Ground-state bootstrap of two planar rotors with dipole-like coupling

The angles φⱼ have period 2π, and nⱼ = −i ∂/∂φⱼ has no cut-off. H = n₁² + 0.5n₂² + V, with
  V = −3 cos(φ₁ + φ₂) − cos(φ₁ − φ₂) + cos 3φ₂.
Bound the ground energy E₀ on both sides.

Bounds are rounded outwards (lower ones down, upper ones up). Gaps and growth factors come from the printed numbers.

The ground state is invariant under (φ₁, φ₂) → (−φ₁, −φ₂). For an angle θ, write i[H, θ] = 2κm with [θ, m] = i, and V′ = i[m, V]. The stationarity of m sin tθ is the recursion 2κt⟨m cos tθ m⟩ = ⟨V′ sin tθ⟩ − ½κt³⟨cos tθ⟩. For instance, at t = 1:
  θ = φ₁ + φ₂: κ = 1.5, m = (2n₁ + n₂)/3, V′ = (9 sin(φ₁ + φ₂) + sin(φ₁ − φ₂) − 3 sin 3φ₂)/3
    ⟨m cos θ m⟩ = (18 − 2⟨cos 2φ₁⟩ − 9⟨cos(φ₁ + φ₂)⟩ + 2⟨cos 2φ₂⟩ − 6⟨cos(φ₁ − 2φ₂)⟩ − 18⟨cos(2φ₁ + 2φ₂)⟩ + 6⟨cos(φ₁ + 4φ₂)⟩)/36
  θ = φ₁ − φ₂: κ = 1.5, m = (2n₁ − n₂)/3, V′ = sin(φ₁ + φ₂) + sin(φ₁ − φ₂) + sin 3φ₂
    ⟨m cos θ m⟩ = (2 − 2⟨cos 2φ₁⟩ − 3⟨cos(φ₁ − φ₂)⟩ + 2⟨cos 2φ₂⟩ − 2⟨cos(φ₁ + 2φ₂)⟩ − 2⟨cos(2φ₁ − 2φ₂)⟩ + 2⟨cos(φ₁ − 4φ₂)⟩)/12
  θ = 3φ₂: κ = 4.5, m = (1/3)n₂, V′ = (3 sin(φ₁ + φ₂) − sin(φ₁ − φ₂) − 3 sin 3φ₂)/3
    ⟨m cos θ m⟩ = (−6 + 2⟨cos(φ₁ + 2φ₂)⟩ + 6⟨cos(φ₁ − 2φ₂)⟩ − 27⟨cos 3φ₂⟩ − 6⟨cos(φ₁ + 4φ₂)⟩ − 2⟨cos(φ₁ − 4φ₂)⟩ + 6⟨cos 6φ₂⟩)/108

For a real periodic F, H is the local energy ε = (H exp F)/exp F plus a positive form in the operators ∂ⱼ − ∂ⱼF. Take
  F = 0.81 cos(φ₁ + φ₂) + 0.45 cos(φ₁ − φ₂) − 0.18 cos 3φ₂
  ∂₁F = −0.81 sin(φ₁ + φ₂) − 0.45 sin(φ₁ − φ₂)
  ∂₂F = −0.81 sin(φ₁ + φ₂) + 0.45 sin(φ₁ − φ₂) + 0.54 sin 3φ₂
  ε = −0.71685 + 0.18225 cos 2φ₁ − 1.785 cos(φ₁ + φ₂) − 0.325 cos(φ₁ − φ₂) − 0.18225 cos 2φ₂ + 0.1215 cos(φ₁ + 2φ₂) + 0.2187 cos(φ₁ − 2φ₂) + 0.19 cos 3φ₂ + 0.492075 cos(2φ₁ + 2φ₂) + 0.151875 cos(2φ₁ − 2φ₂) − 0.2187 cos(φ₁ + 4φ₂) − 0.1215 cos(φ₁ − 4φ₂) + 0.0729 cos 6φ₂
A sum of squares proves ε ≥ −2.57, so E₀ ≥ −2.57.

At level L, an operator O combines products of up to L of V's exponentials, and of up to L − 1 with one nⱼ. Every state has ⟨O†O⟩ ≥ 0, and the ground state is stationary and has ⟨O†[H, O]⟩ ≥ 0 too. The least and greatest ⟨H⟩ that they allow bound E₀, by exactly checked semidefinite duals. The gap is from the lower bound to the best trial energy, relative to the energy gained from V, −E₀ ≈ 2.18.

L | operators | lower, from ⟨O†O⟩ alone | lower | upper | gap | seconds
1 | 9 | −2.64 | −2.49 | none | 0.14 | 0.07
2 | 39 | −2.212 | −2.194 | −0.89 | 0.0055 | 0.7

Trial states give E₀ ≤ −2.133 (a product state) and E₀ ≤ −2.182 (all |nⱼ| ≤ 15). With constraints left out at level 2:

restriction | lower | distance from the best trial energy grows by
no exponential multiplies an nⱼ | −2.258 | ×6.3
only multiples of one term's angle | −2.220 | ×3.2
⟨O†[H, O]⟩ ≥ 0 only at level 1, stationarity kept | −2.208 | ×2.2
no new operator uses φ₁ + φ₂ | −2.29 | ×9.0
no new operator uses φ₁ − φ₂ | −2.250 | ×5.7

The constraints bound other means too. The last two columns are uncertified.

mean of | certified at level 2, with ⟨H⟩ ≤ the trial energy | an optimum of ⟨O†O⟩ ≥ 0 at level 1 | product state
cos(φ₁ − φ₂) | [0.613, 0.689] | 0.68 | 0.74
cos(φ₁ + φ₂) | [0.753, 0.772] | 0.77 | 0.74
cos 3φ₂ | [−0.417, −0.364] | −0.50 | −0.43
n₁² | [0.554, 0.607] | 0.44 | 0.60
n₁n₂ | [0.153, 0.224] | 0.15 | 0 within 10⁻⁴
n₂² | [1.06, 1.26] | 0.81 | 1.27

Second-order perturbation theory gives −3.44, which is provably too low. The harmonic approximation min V + ½Σω, with min V ≈ −5 and ω ≈ 2.59, 3.78, gives −1.815, which is provably too high.